Delsarte–Yudin bounds for 38 particles on the sphere S⁴ with the logarithmic repulsion −ln r

N = 38 classical particles lie on the unit sphere in ℝ⁵, and r is the chord between two. The energy E sums −ln r over all 703 pairs, and E₀ is its minimum.

Bounds are rounded outwards (lower ones down, upper ones up). Gaps come from the printed bounds, and shares of the gap are rounded so that they add up.

With t = x·y = 1 − r²/2, a pair has f(t) = −½ ln(2 − 2t). The zonal polynomials of S⁴ are P₁ = t, P₂ = (5t² − 1)/4, P₃ = (7t³ − 3t)/4, P₄ = (21t⁴ − 14t² + 1)/8, P₅ = (33t⁵ − 30t³ + 5t)/8, P₆ = (429t⁶ − 495t⁴ + 135t² − 5)/64, … By the addition theorem, each structure factor S_k = 1 + (1/19) Σ_pairs P_k(t) is a sum of squares. For h = Σ c_k P_k,
E = 722 c₀ − 19 h(1) + Σ_pairs (f − h) + 19 Σ_(k≥1) c_k S_k,
so E₀ ≥ 722 c₀ − 19 h(1) if h ≤ f and c₁, c₂, … ≥ 0.

Where should h touch f? The uniform moments are ⟨t^j⟩ = 0, 1/5, 0, 3/35, 0, 1/21, … If S₁ to S_m vanished, a particle's 37 partners would have Σ t^j = 38⟨t^j⟩ − 1 = −1, 33/5, −1, 79/35, −1, 17/21, … up to j = m. Rule m, the Gauss or Radau quadrature for these sums, puts w partners at each root t of a polynomial. As f's derivatives are nonnegative, its Hermite interpolant there is an h ≤ f. Each has c_k ≥ 0, and proves E₀ ≥ 19 Σ w f. The last column is the rule's own 1 + Σ w P_(m+1)(t), which no real configuration can make negative. All entries are calculated from the unrounded t and w.
m | polynomial | t (w) | f(t) | lower bound | S_(m+1)
1 | 37t + 1 | −1/37 (37) | −0.3599 | −253.1 | −8.2
2 | (t + 1)(45t − 7) | −1 (5.85), 0.156 (31.15) | −0.6931, −0.2620 | −232.1 | −8.3
3 | 40t² + 5t − 7 | −0.485 (16.95), 0.360 (20.05) | −0.5444, −0.1231 | −222.21 | −2.6
4 | (t + 1)(49t² − 4t − 7) | −1 (1.49), −0.339 (19.02), 0.421 (16.49) | −0.6931, −0.4927, −0.07337 | −220.633 | −1.5
5 | 63t³ + 35t² − 17t − 5 | −0.772 (4.56), −0.230 (17.68), 0.447 (14.76) | −0.6326, −0.4502, −0.05074 | −220.268 | 1.8
At m = 6, the rule has a root outside (−1, 1). Rule 5 has S₇ = 3.4, S₈ = −0.13, S₉ = −0.47, S₁₀ = 1.6, S₁₁ = 1.1.

For an explicit h of degree 5, round the nodes to −0.75, −0.75, −0.25, −0.25, 0.45, 0.45 (doubled where h is tangent). Calculated unrounded and shown to 6 decimals, f's divided differences are
order 0: −0.626381, −0.626381, −0.458145, −0.458145, −0.047655, −0.047655
order 1: 0.285714, 0.336472, 0.4, 0.586415, 0.909091
order 2: 0.101516, 0.127056, 0.266307, 0.460966
order 3: 0.051079, 0.116043, 0.278085
order 4: 0.054136, 0.135035
order 5: 0.067416
h = −0.626381 + 0.285714(t + 0.75) + 0.101516(t + 0.75)² + 0.051079(t + 0.75)²(t + 0.25) + 0.054136(t + 0.75)²(t + 0.25)² + 0.067416(t + 0.75)²(t + 0.25)²(t − 0.45)
= −0.346973 + 0.49717t + 0.248909t² + 0.191374t³ + 0.158631t⁴ + 0.067416t⁵
= −0.283595 + 0.595239 P₁ + 0.28373 P₂ + 0.144378 P₃ + 0.060431 P₄ + 0.016343 P₅.
Here f − h = (t + 0.75)²(t + 0.25)²(t − 0.45)² f⁽⁶⁾(ξ)/720 ≥ 0, h(1) = 0.816526 and E₀ ≥ −220.27.

Rule 5 violates S₈ ≥ 0. Linear programs go further, with h ≤ f proved in interval arithmetic.
degree | k > 5 held at S_k ≈ 0 | nearest shells t (w) with w ≥ 0.01, uncertified | lower bound | next S_k ≤ −0.002 (k ≤ 20) | seconds
8 | 8 | −0.764 (4.6), −0.228 (17.6), 0.447 (14.74) | −220.266 | S₉ = −0.58 | 0.06
9 | 8, 9 | −0.365 (7.23), −0.162 (11.49), 0.45 (14.49) | −220.249 | – | 0.06

The best of 1000 numerical descents has, numerically, 10 kinds of site, with t from −1 to 0.570. Its verified energy gives −220.249 ≤ E₀ ≤ −220.044. Random positions average −194.37, so the correlation energy (the amount that the upper bound saves) is 25.67. Relative to the correlation energy, the gap is 129% at degree 1, 47% at 2, 8.4% at 3, 2.3% at 4, 0.87% at 5, 0.86% at 8 and 0.80% at 9.

Of the remaining gap of 0.205, Σ (f − h) supplies 50.7% (all shares are uncertified, and from unrounded values). Here the trial's pairs are assigned to the relaxed optimum's nearest shell in t:
r | partners, relaxed | partners, trial | share of gap
1.049 | 14.5 | 14.53 | 29.1%
1.524 | 11.5 | 10.26 | 3.4%
1.652 | 7.23 | 9.58 | 1.4%
1.896 | 3.79 | 2.63 | 16.8%
The S_k supply 49.3%. Forbidding P_k at degree 9 adds the last column to the relative gap. A 0 means zero within the solvers' tolerance.
k | c_k | relaxed S_k | trial S_k | share of gap | loss
1 | 0.596 | 0 | 0 | 0% | 734%
2 | 0.285 | 0 | 0.00061 | 1.6% | 110%
3 | 0.146 | 0 | 0.0038 | 5.1% | 38%
4 | 0.0623 | 0 | 0.016 | 9.6% | 7.3%
5 | 0.0182 | 0 | 0.12 | 21.2% | 1.3%
6 | 0 | 2.0 | 2.5 | 0% | 0
7 | 0 | 3.1 | 1.5 | 0% | 0
8 | 0.000497 | 0 | 0.91 | 4.2% | 0.00084%
9 | 0.00225 | 0 | 0.36 | 7.6% | 0.067%

No slack term can exceed the gap, so a ground state has every r ≥ 0.45 (by interval bounds on the last f − h; the trial's least is 0.927) and S₁ ≤ 0.205/(19c₁) ≤ 0.019, or |Σx| ≤ 0.85.